Anticommuting sets for the transverse-field Ising model on a graph of seven sites and nine bonds

Each site has a spin ½ with Pauli matrices X, Y, Z, and a string is a product of these. Enclose the lowest eigenvalue E₀ of
  (a) H = Z₁Z₂ + Z₂Z₃ + Z₂Z₄ + Z₂Z₅ + Z₃Z₄ + Z₃Z₅ + Z₄Z₅ + Z₄Z₆ + Z₅Z₇ − X₁ − 5X₂ − 2X₃ − X₄ − 5X₅ − 5X₆ − X₇
  (b) H = −Z₁Z₂ − Z₂Z₃ − Z₂Z₄ − Z₂Z₅ − Z₃Z₄ − Z₃Z₅ − Z₄Z₅ − Z₄Z₆ − Z₅Z₇ − 2X₁ − 2X₂ − 2X₃ − 2X₄ − 2X₅ − 2X₆ − 2X₇

Bounds are rounded outwards (lower ones down, upper ones up). Percentages come from the rounded numbers as printed.

(a) Giving each term its own lowest eigenvalue, E₀ ≥ −29. These terms anticommute:
  Z₁Z₂ with X₁, X₂
  Z₂Z₃ with X₂, X₃
  Z₂Z₄ with X₂, X₄
  Z₂Z₅ with X₂, X₅
  Z₃Z₄ with X₃, X₄
  Z₃Z₅ with X₃, X₅
  Z₄Z₅ with X₄, X₅
  Z₄Z₆ with X₄, X₆
  Z₅Z₇ with X₅, X₇
A sum Σ aP of mutually anticommuting strings squares to Σ a², so it is at least −√(Σ a²). Splitting the terms into such groups,
  −X₁ + Z₁Z₂ ≥ −√(1 + 1) = −√2
  −5X₂ + Z₂Z₃ ≥ −√(25 + 1) = −√26
  −2X₃ + Z₃Z₄ ≥ −√(4 + 1) = −√5
  −X₄ + Z₂Z₄ ≥ −√(1 + 1) = −√2
  −5X₅ + Z₂Z₅ ≥ −√(25 + 1) = −√26
  −5X₆ + Z₄Z₆ ≥ −√(25 + 1) = −√26
  −X₇ + Z₅Z₇ ≥ −√(1 + 1) = −√2
  Z₃Z₅ + Z₄Z₅ ≥ −2 (term by term)
and E₀ ≥ −2 − 3√2 − √5 − 3√26 ≥ −23.7758.

Putting a = ⟨P⟩ gives Σ⟨P⟩² ≤ 1 on any such set. These inequalities can be added with weights, even where the sets overlap. The weighted sets
  1 × {Z₁Z₂, X₁}
  1 × {Z₁Z₂, X₂}
  2 × {Z₂Z₃, X₂}
  2 × {Z₂Z₄, X₂}
  2 × {Z₃Z₄, X₃}
  2 × {Z₂Z₅, X₅}
  2 × {Z₃Z₅, X₅}
  1 × {Z₄Z₅, X₄}
  1 × {Z₄Z₅, X₅}
  5 × {Z₄Z₆, X₆}
  1 × {Z₅Z₇, X₅}
  1 × {Z₅Z₇, X₇}
add up to 2⟨Z₁Z₂⟩² + 2⟨Z₂Z₃⟩² + 2⟨Z₂Z₄⟩² + 2⟨Z₂Z₅⟩² + 2⟨Z₃Z₄⟩² + 2⟨Z₃Z₅⟩² + 2⟨Z₄Z₅⟩² + 5⟨Z₄Z₆⟩² + 2⟨Z₅Z₇⟩² + ⟨X₁⟩² + 5⟨X₂⟩² + 2⟨X₃⟩² + ⟨X₄⟩² + 6⟨X₅⟩² + 5⟨X₆⟩² + ⟨X₇⟩² ≤ 21. By Cauchy–Schwarz, with each squared coupling divided by its coefficient in that sum,
  ⟨H⟩² ≤ 21·(1/2 + 1/2 + 1/2 + 1/2 + 1/2 + 1/2 + 1/2 + 1/5 + 1/2 + 1 + 25/5 + 4/2 + 1 + 25/6 + 25/5 + 1) = 4907/10,
so E₀ ≥ −22.1518.

For an upper bound, take these blocks side by side (unnormalized, with Z = 1 on ↑):
  4|↑↑⟩ + 5|↑↓⟩ + 5|↓↑⟩ + 4|↓↓⟩ on sites 1 and 2, with ⟨X₁⟩ = ⟨X₂⟩ = 40/41, ⟨Z₂⟩ = 0, ⟨Z₁Z₂⟩ = −9/41
  2|↑↑⟩ + 3|↑↓⟩ + 3|↓↑⟩ + 2|↓↓⟩ on sites 3 and 4, with ⟨X₃⟩ = ⟨X₄⟩ = 12/13, ⟨Z₃⟩ = ⟨Z₄⟩ = 0, ⟨Z₃Z₄⟩ = −5/13
  4|↑↑⟩ + 5|↑↓⟩ + 5|↓↑⟩ + 4|↓↓⟩ on sites 5 and 7, with ⟨X₅⟩ = ⟨X₇⟩ = 40/41, ⟨Z₅⟩ = 0, ⟨Z₅Z₇⟩ = −9/41
  |↑⟩ + |↓⟩ on site 6, with ⟨X₆⟩ = 1, ⟨Z₆⟩ = 0
A term's mean is the product of its parts' means in the blocks. This gives ⟨H⟩ = −9/41 − 5/13 − 9/41 − 40/41 − 5·(40/41) − 2·(12/13) − 12/13 − 5·(40/41) − 5 − 40/41 ≤ −20.3001.

Hence −22.1518 ≤ E₀ ≤ −20.3001, a gap of 9.1% of the trial energy's depth below the spectrum's mean (at 0). Numerically (uncertified) E₀ ≈ −20.6429, so the lower bound has 81% of the slack. In the numerical ground state the sets have Σ⟨P⟩² ≈ 1.00, 0.97, 0.95, 0.95, 0.97, 0.95, 0.95, 0.89, 0.95, 1.00, 0.97, 1.00. Equality in the bound would need, among other things, ⟨Z₂Z₅⟩ ≈ −0.47, ⟨Z₂Z₃⟩ ≈ −0.47 and ⟨Z₃Z₅⟩ ≈ −0.47, where that state has −0.07, −0.09 and −0.09.

(b) Term by term, E₀ ≥ −23. Grouping the terms,
  −2X₁ − Z₁Z₂ ≥ −√(4 + 1) = −√5
  −2X₂ − Z₂Z₃ ≥ −√(4 + 1) = −√5
  −2X₃ − Z₃Z₄ ≥ −√(4 + 1) = −√5
  −2X₄ − Z₂Z₄ ≥ −√(4 + 1) = −√5
  −2X₅ − Z₂Z₅ ≥ −√(4 + 1) = −√5
  −2X₆ − Z₄Z₆ ≥ −√(4 + 1) = −√5
  −2X₇ − Z₅Z₇ ≥ −√(4 + 1) = −√5
  −Z₃Z₅ − Z₄Z₅ ≥ −2 (term by term)
and E₀ ≥ −2 − 7√5 ≥ −17.6525.

The weighted sets
  3 × {Z₁Z₂, X₁}
  2 × {Z₂Z₃, X₂}
  1 × {Z₂Z₄, X₂}
  1 × {Z₂Z₄, X₄}
  2 × {Z₃Z₄, X₃}
  2 × {Z₂Z₅, X₅}
  1 × {Z₃Z₅, X₃}
  1 × {Z₃Z₅, X₅}
  2 × {Z₄Z₅, X₄}
  3 × {Z₄Z₆, X₆}
  3 × {Z₅Z₇, X₇}
add up to 3⟨Z₁Z₂⟩² + 2⟨Z₂Z₃⟩² + 2⟨Z₂Z₄⟩² + 2⟨Z₂Z₅⟩² + 2⟨Z₃Z₄⟩² + 2⟨Z₃Z₅⟩² + 2⟨Z₄Z₅⟩² + 3⟨Z₄Z₆⟩² + 3⟨Z₅Z₇⟩² + 3⟨X₁⟩² + 3⟨X₂⟩² + 3⟨X₃⟩² + 3⟨X₄⟩² + 3⟨X₅⟩² + 3⟨X₆⟩² + 3⟨X₇⟩² ≤ 21. By Cauchy–Schwarz,
  ⟨H⟩² ≤ 21·(1/3 + 1/2 + 1/2 + 1/2 + 1/2 + 1/2 + 1/2 + 1/3 + 1/3 + 4/3 + 4/3 + 4/3 + 4/3 + 4/3 + 4/3 + 4/3) = 280,
so E₀ ≥ −2√70 ≥ −16.7333.

For an upper bound, take these blocks side by side:
  2|↑⟩ + 3|↓⟩ on site 1, with ⟨X₁⟩ = 12/13, ⟨Z₁⟩ = −5/13
  |↑↑⟩ + 2|↑↓⟩ + 2|↓↑⟩ + 6|↓↓⟩ on sites 2 and 3, with ⟨X₂⟩ = ⟨X₃⟩ = 28/45, ⟨Z₂⟩ = ⟨Z₃⟩ = −7/9, ⟨Z₂Z₃⟩ = 29/45
  |↑↑⟩ + |↑↓⟩ + 2|↓↑⟩ + 3|↓↓⟩ on sites 4 and 6, with ⟨X₄⟩ = 2/3, ⟨Z₄⟩ = −11/15, ⟨X₆⟩ = 14/15, ⟨Z₄Z₆⟩ = 1/3
  |↑↑⟩ + |↑↓⟩ + 2|↓↑⟩ + 3|↓↓⟩ on sites 5 and 7, with ⟨X₅⟩ = 2/3, ⟨Z₅⟩ = −11/15, ⟨X₇⟩ = 14/15, ⟨Z₅Z₇⟩ = 1/3
This gives ⟨H⟩ = −(−5/13)·(−7/9) − 29/45 − (−7/9)·(−11/15) − (−7/9)·(−11/15) − (−7/9)·(−11/15) − (−7/9)·(−11/15) − (−11/15)·(−11/15) − 1/3 − 1/3 − 2·(12/13) − 2·(28/45) − 2·(28/45) − 2·(2/3) − 2·(2/3) − 2·(14/15) − 2·(14/15) ≤ −15.1645.

Hence −16.7333 ≤ E₀ ≤ −15.1645, a gap of 10% of the trial energy's depth below the spectrum's mean (at 0). Numerically E₀ ≈ −15.6871, so the lower bound has 67% of the slack. In the ground state the sets have Σ⟨P⟩² ≈ 0.99, 0.81, 0.82, 0.82, 0.85, 0.82, 0.85, 0.81, 0.82, 0.99, 0.99. Equality in the bound would need, among other things, ⟨X₂⟩ ≈ 0.84, ⟨X₄⟩ ≈ 0.84 and ⟨X₅⟩ ≈ 0.84, where that state has 0.74, 0.74 and 0.74.